The mixture A₃B in a one-dimensional trap, with contact forces

Three bosons A of mass 1 and one particle B of mass 2 move in ℝ, each with p²/2m + ½mx² (ħ = ω = 1). A pair at distance r has V = δ(r) for AA and V = 4δ(r) for AB. E is the ground-state energy.

Bounds, including those on the pairs' levels, are rounded outwards (lower ones down, upper ones up). The gap and its percentage come from the printed numbers.

The total mass is 3 + 2 = 5. Post's identity makes H − 1/2 a sum of pair terms ½wp² + ½kr² + V, with k = mm′/5 and w = (m + m′)²/(5mm′). For gδ(r) the lowest level is η√(wk), where 2Γ(¾ − η/2)/Γ(¼ − η/2) = −γ and γ = g/(w³k)^¼.
pair | number | k | w | √(wk) | γ | η | level ≥
AA | 3 | 1/5 | 4/5 | 0.4000 | 1.7678 | 1.0498 | 0.4199
AB | 3 | 2/5 | 9/10 | 0.6000 | 5.443 | 1.3108 | 0.7864
So E ≥ 0.5 + 3 × 0.4199 + 3 × 0.7864 = 4.1189.

The internal kinetic energy of A₃ can be reshared, since any normalized mix of pᵢ − P/N, pⱼ − P′/N′ and two species' relative momentum is conjugate to r, with P and P′ their total momenta. A share s from N bosons of total mass M gives like pairs w = 4s/M, and n unlike pairs √w = Σ√(s(N − 1)²/Mn) + √((M + M′)²/5MM′n). A gives 0.43 (was 3/5) to AA and 0.57 (was 2/5) to AB (8 ms to optimize).
pair | w, rounded down | √(wk) | γ | η | level ≥
AA | 0.43 × 4/3 ≥ 0.57333 | 0.3386 | 2.2695 | 1.1180 | 0.3785
AB | [√(0.57 × 4/9) + √(5/18)]² ≥ 1.0616 | 0.65164 | 4.8092 | 1.28909 | 0.8400
Now E ≥ 0.5 + 3 × 0.3785 + 3 × 0.8400 = 4.1555.

From above take exp(−½Σar²), with a = 0.13 for AA and 0.088 for AB. A pair has ⟨r²⟩ = (1/2)R and ⟨δ⟩ = 1/√(πR), where R is its resistance in a network of conductances a. Modes within A have stiffness 3 × 0.13 + 1 × 0.088 = 0.478. Energies are rounded up.
pair | R | (1/4)a(1/m + 1/m′) | (1/4)kR | ⟨V⟩ | all such pairs
AA | 2/0.478 ≈ 4.1841 | 0.0650 | 0.2093 | 0.2759 | 1.6506
AB | (2/3)/0.478 + 1/0.2640 ≈ 5.1826 | 0.0330 | 0.5183 | 0.9914 | 4.6281
With the centre of mass, E ≤ 6.7787.

So 4.1555 ≤ E ≤ 6.7787. The gap 2.6232 is 69% of the trial state's Σ|⟨V⟩| = 3.80, and resharing gained little. Gaussians of the unrounded widths overshoot the reshared levels by totals of 0.4229 for AA and 2.1627 for AB, leaving 0.0376 for the trial state's extra kinetic energy and rounding.

Changing only AB gives:
V for AB | A's share to AB | Post | reshared | upper
−4δ(r) | 0.987 | −24.892 | −16.172 | −6.462
2δ(r) | 0.47 | 3.856 | 3.862 | 5.153
8δ(r) | 0.63 | 4.280 | 4.354 | 9.413